TM gap above band 2 of a rectangular photonic crystal of round rods, with plane group pm

Light in the plane of an infinite crystal obeys −∇²E = (2πν)² εE, for the field perpendicular to the plane, where ν is 1 over the vacuum wavelength. The cell is spanned by perpendicular vectors of lengths 1 and 1.5. With centres in fractional coordinates, ε = 6 in a disc of radius 0.12 centred at (1/2, 0.55); ε = 6 in a disc of radius 0.25 centred at (0, 0); and ε = 1 elsewhere. Bound max ν₂(k) and min ν₃(k) over the Brillouin zone.

Bounds, including that on |k|, are rounded outwards (lower ones down, upper ones up). So are the percentages that bound gap/midgap, which come from the printed bounds on ν.

Wave vectors are listed in the reciprocal basis, so exp(2πi G·r) is periodic for integers G = (h, j), and |G|² = h² + (4/9)j². The discs fill f = π×0.12²/1.5 ≈ 0.03016 and π×0.25²/1.5 ≈ 0.1309 of the cell. So ε has mean 1.805 and Fourier coefficients 5 × Σ f F S, where F = 2J₁(x)/x at x = 2π|G| × radius, and S is the mean of exp(−2πi G·r) over the centres. These are the first few, with each entry calculated from unrounded values:

G | G² | x | F | S | coefficient
(0, 1) | 4/9 | 0.50, 1.05 | 0.969, 0.869 | −0.951 + 0.309i, 1 | 0.430 + 0.045i
(1, 0) | 1 | 0.75, 1.57 | 0.931, 0.722 | −1, 1 | 0.332
(1, 1) | 13/9 | 0.91, 1.89 | 0.901, 0.616 | 0.951 − 0.309i, 1 | 0.532 − 0.042i
(0, 2) | 16/9 | 1.01, 2.09 | 0.879, 0.543 | 0.809 − 0.588i, 1 | 0.463 − 0.078i
(1, 2) | 25/9 | 1.26, 2.62 | 0.815, 0.356 | −0.809 + 0.588i, 1 | 0.133 + 0.072i
(2, 0) | 4 | 1.51, 3.14 | 0.741, 0.181 | 1, 1 | 0.230
(0, 3) | 4 | 1.51, 3.14 | 0.741, 0.181 | −0.588 + 0.809i, 1 | 0.053 + 0.090i

Write [g] for a function's matrix in the kept plane waves. Ritz's method, with [ε], gives upper bounds. By Cauchy–Schwarz, multiplication by a positive g is at least the operator that is [1/g]⁻¹ on those waves and 0 on the rest. Apply that to g = c − ε, with a constant c > 6. The omitted waves then decouple and see ε = c. So replacing [ε] by c − [1/g]⁻¹ gives lower bounds, so long as each omitted wave has |k + G|² ≥ cν².

For example, at k = (0, 1/2) keep the two waves with |k + G|² = 1/9, the next having 1. The better standing wave puts 0.1611 + 0.0864 of its square in the discs, so ν₁² ≤ (1/9)/(0.2475×6 + 0.7525×1), or ν₁ ≤ 0.223. For ν = 0.21, c ≈ 22.68, and the replacement's larger eigenvalue is c − 1/(0.2475×0.059952 + 0.7525×0.046125) ≈ 2.497, at most |k|²/ν² ≈ 2.520. So ν₁ ≥ 0.21 there.

Symmetry and time reversal leave 1/4 of the zone, a quadrilateral with corners Γ = (0, 0), Y = (0, 1/2), X = (1/2, 0) and S = (1/2, 1/2). There |k| ≤ 0.601, so c = (least omitted |G| − 0.601)²/0.66², rounded down, serves up to ν = 0.66. Where a coarse search puts the edges:

waves | next G² | c | ν₂ at S | ν₃ at S | time
15 | 4 | 4.49 | ≤ 0.461, no lower bound | ≤ 0.505, no lower bound | 2 ms
47 | 97/9 | 16.5 | [0.440, 0.452] | [0.4819, 0.4900] | 8 ms
133 | 256/9 | 51.4 | [0.4481, 0.4497] | [0.4878, 0.4892] | 48 ms
349 | 676/9 | 149 | [0.44923, 0.44954] | [0.48873, 0.48899] | 0.6 s

With 349 waves, the symmetry points and corners have:

k | vacuum ν² | ν₂ | ν₃
Γ | 0, 4/9 (×2) | [0.421, 0.422] | [0.534, 0.535]
Y | 1/9 (×2), 1 (×2) | [0.280, 0.281] | [0.612, 0.614]
X | 1/4 (×2), 25/36 (×4) | [0.396, 0.397] | [0.564, 0.565]
S | 13/36 (×4) | [0.449, 0.450] | [0.488, 0.489]

The quadratic form is convex in k. So on a triangle, the top Ritz value in the centre's two lowest states is greatest at a corner, and bounds ν₂ from above. Five triangles give ν₂ ≤ 0.4887:

corners | its ν there
Γ, Y, (1/4, 1/4) | 0.4597, 0.2971, 0.4016
Γ, X, (1/4, 1/4) | 0.4570, 0.4887, 0.4158
(1/4, 1/4), Y, (1/4, 1/2) | 0.4087, 0.2828, 0.3478
(1/4, 1/4), (1/4, 1/2), S | 0.3993, 0.3526, 0.4820
(1/4, 1/4), X, S | 0.4527, 0.4249, 0.4716

For ν₃, take the lower-bound form, replace it by its tangent in k at the centre, and add a large penalty, of rank two, on its own two lowest states there. The least eigenvalue is then at most ν₃², and concave in k, so it's least at a corner. Five triangles give ν₃ ≥ 0.4501:

corners | its ν there
Γ, Y, (1/4, 1/4) | 0.4914, 0.6014, 0.5330
Γ, X, (1/4, 1/4) | 0.4955, 0.4821, 0.5316
(1/4, 1/4), Y, (1/4, 1/2) | 0.5337, 0.6044, 0.5474
(1/4, 1/4), (1/4, 1/2), S | 0.5378, 0.5438, 0.4501
(1/4, 1/4), X, S | 0.4991, 0.5450, 0.4549

Now bisect the worst cell repeatedly, each half keeping its parent's bound if that is better.

triangles | max ν₂ ≤ | min ν₃ ≥ | gap/midgap ≥ | time
2 + 2 | 0.4988 | 0.3762 | not proved | 0.4 s
5 + 5 | 0.4887 | 0.4501 | not proved | 1.1 s
20 + 20 | 0.4533 | 0.4871 | 7.1% | 8.5 s
80 + 80 | 0.4496 | 0.4887 | 8.3% | 32 s

So 0.4496 < ν < 0.4887 has no TM mode. Conversely ν₂ ≥ 0.44923 at S and ν₃ ≤ 0.48899 there too, which encloses both edges and limits the ratio to 8.5%. Before rounding, the cutoff's uncertainty in those two levels makes up nearly all of the enclosures' combined width. Those two Ritz states hold 60% and 52% of their electric energy where ε = 6.

TE modes fill this gap: band 2 runs from below 0.313 at Y to above 0.55 at Γ.

With 147 waves and other sizes:

radius | max ν₂ | min ν₃
0.105, 0.235 | [0.471, 0.474] | [0.505, 0.508]
0.115, 0.245 | [0.455, 0.458] | [0.493, 0.496]
0.125, 0.255 | [0.439, 0.443] | [0.481, 0.484]
0.135, 0.265 | [0.425, 0.428] | [0.469, 0.472]

Raising ε anywhere lowers every frequency, so 0.458 < ν < 0.481 stays free of TM modes even if each radius errs independently by up to 0.005.